Boundary terms in a cluster bound for the spinless model with two repulsions on the two-leg ladder at n = 1/2

Spinless fermions move on an infinite one-dimensional lattice with sites A and B in each cell. Each cell's bonds, with the far end's cell offset in brackets, are of three types:
  α (legs): A–A(1), B–B(1), with t = 1, V = 4
  β (rungs): A–B, with t = 0.7, V = 2.8
  γ (farther pairs): A–B(1), B–A(1), with t = 0, V = 2
Each site has five bonds.

  H = Σ_bonds [−t T_ij + V q_i q_j],

with T_ij = c†_i c_j + h.c. and q_i = n_i − ½. There are n = 1/2 fermions per site, or 1 per cell, and e is the ground-state energy per site.

Take the cluster A0 B0 A1 B1 A2 B2 A3, with sites numbered 1 to 7 in that order. Sites are named by position, so B1 is site B of cell 1. Which equalities between the means of equivalent operators raise its lower bound on e most, once the weights of H's own terms are optimized?

Bounds are rounded outwards (lower ones down, upper ones up). Gaps and percentages come from the printed numbers.

Averaging a ground state over the lattice's symmetries keeps its energy and gives equivalent terms equal means. All sites are equivalent. So if a cluster operator h has the same total coefficient, for each type of term, as one cell of H, then 2e = ⟨h⟩, which is at least the lowest level λ of h over all sectors of particle number. Particle–hole symmetry makes a chemical potential unnecessary. A cluster's means refer to the lowest state of h, or to a mixture if there are several. The cluster has the bonds α 13 24 35 46 57, β 12 34 56, γ 14 23 36 45 67. Equal weights give
  h = −0.4(T_13 + T_24 + T_35 + T_46 + T_57) − (7/30)(T_12 + T_34 + T_56) + 1.6(q_1 q_3 + q_2 q_4 + q_3 q_5 + q_4 q_6 + q_5 q_7) + (14/15)(q_1 q_2 + q_3 q_4 + q_5 q_6) + 0.8(q_1 q_4 + q_2 q_3 + q_3 q_6 + q_4 q_5 + q_6 q_7),
and e ≥ −1.46821. The largest sector has 35 states. Some of the means that should agree are (uncertified)
  T_13 0.766, T_24 0.554, T_35 0.284, T_46 0.530, T_57 0.771;
  q_1 q_3 −0.232, q_2 q_4 −0.201, q_3 q_5 −0.138, q_4 q_6 −0.200, q_5 q_7 −0.231;
  T_12 0.083, T_34 0.002, T_56 0.092;
  q_1 q_4 −0.086, q_2 q_3 −0.082, q_3 q_6 −0.101, q_4 q_5 −0.086, q_6 q_7 −0.106.
The optimized weights round to
  h = −0.02 T_13 − 0.27 T_24 − 0.91 T_35 − 0.52 T_46 − 0.28 T_57 − 0.12 T_12 − 0.32 T_34 − 0.26 T_56 + 2.67 q_1 q_3 + 2.27 q_2 q_4 + 0.73 q_3 q_5 + 0.84 q_4 q_6 + 1.49 q_5 q_7 + 1.89 q_1 q_2 + 1.63 q_3 q_4 − 0.72 q_5 q_6 + 1.74 q_1 q_4 + 1.62 q_2 q_3 + 0.17 q_3 q_6 + 1.31 q_4 q_5 − 0.84 q_6 q_7.
With 0, 1, 2, … fermions the lowest levels are about 3.70, −0.52, −2.57, −2.824, −2.824, −2.57, −0.52, 3.70. The proved minimum gives e ≥ −2.82404/2 = −1.41202. A separate certificate, not shown, has less rounded coefficients, and its own minimum over all particle numbers gives −1.41163.

Upper bounds come from trial states. Uncorrelated sites, filled at random, have energy 0. A Hartree–Fock state in a doubled cell (densities that differ by up to 0.87 on equivalent sites) gives e ≤ −1.33098. Matrix-product states of bond dimension 16 and 40 give e ≤ −1.33432 and −1.33433. A gap is the distance from a lower bound to −1.33433, relative to the energy 1.33433 gained over the uncorrelated sites.

If operators F and G are equivalent in the lattice, a multiple of F − G may be added to h, and the best one forces ⟨F⟩ = ⟨G⟩. For the five types of operator whose means disagree most, among simple ones on up to three orbitals, imposing just the most violated relation gives
  T_47 − T_16, with mean 0.068: e ≥ −1.40716;
  q_5 T_27 − q_4 T_27, with mean 0.063: e ≥ −1.40930;
  q_6 T_27 − q_3 T_27, with mean 0.061: e ≥ −1.40954;
  q_2 T_14 − q_5 T_67, with mean 0.051: e ≥ −1.40837;
  q_6 T_14 − q_7 T_45, with mean 0.038: e ≥ −1.40975.
Each step below makes such trials and keeps the best, reoptimizing all coefficients. An arrow is a translation, and ~ another symmetry.
step | F | G | their sites | ⟨F⟩, ⟨G⟩ before | both after | lower bound | its rise as a share of the starting gap
1 | T_47 | T_16 | B1 A3 ~ A0 B2 | −0.016, −0.084 | −0.018 | −1.40716 | 5.8%
2 | q_2 T_14 | q_5 T_67 | B0 A0 B1 ~ A2 B2 A3 | 0.014, −0.027 | 0.003 | −1.40505 | 2.7%
3 | q_2 T_67 | q_7 T_23 | B0 B2 A3 ~ A3 B0 A1 | 0.012, −0.011 | −0.004 | −1.40460 | 0.6%
4 | q_3 T_14 | q_3 T_45 | A1 A0 B1 ~ A1 B1 A2 | 0.006, −0.005 | −0.0003 | −1.40446 | 0.2%
5 | q_1 T_36 | q_2 T_45 | A0 A1 B2 ~ B0 B1 A2 | 0.010, 0.002 | 0.005 | −1.40441 | 0.1%
6 | q_4 T_23 | q_1 T_23 | B1 B0 A1 ~ A0 B0 A1 | 0.002, −0.003 | −0.001 | −1.40435 | 0.1%
7 | q_5 T_27 | q_4 T_27 | A2 B0 A3 ~ B1 B0 A3 | −0.002, −0.009 | −0.005 | −1.40432 | 0.04%

Optimizing the weights of H's terms imposes 16 relations and gives −1.41163. Whole families add to that:
family | more relations | lower bound | share of that gap closed
+ q_k T_ij | 32 | −1.40422 | 10%
+ T_ij | 2 | −1.40714 | 5.8%
+ q_i q_j | 4 | −1.41113 | 0.6%
+ the families on up to two orbitals together | 6 | −1.40603 | 7.2%
+ the families on up to three orbitals together | 38 | −1.40422 | 10%
The single families' largest mismatches at the optimized weights are q_5 T_27 0.037 against q_4 T_27 −0.026; T_47 −0.016 against T_16 −0.084; q_4 q_7 0.103 against q_2 q_5 0.100.
The last row took 0.4 s from a warm start, and the seven chosen relations reach 99% of its gain over their starting point.

The gap 0.06989 of the best bound splits among the terms of H by the difference of their uncertified means:
term | coefficient per site | mean in the bound | in the best trial state | part of the gap
T_ij on α bonds | −1 | 0.5165 | 0.3531 | 0.1634
q_i q_j on α bonds | 4 | −0.2045 | −0.2174 | −0.0516
T_ij on β bonds | −0.35 | 0.0057 | 0.0002 | 0.0019
q_i q_j on β bonds | 1.4 | 0.1050 | 0.1836 | 0.1100
q_i q_j on γ bonds | 2 | −0.1074 | −0.1843 | −0.1538

Result: −1.40422 ≤ e ≤ −1.33433, a gap of 5.2%. The lower bound comes from adding the family q_k T_ij, by a separate certificate that is not shown.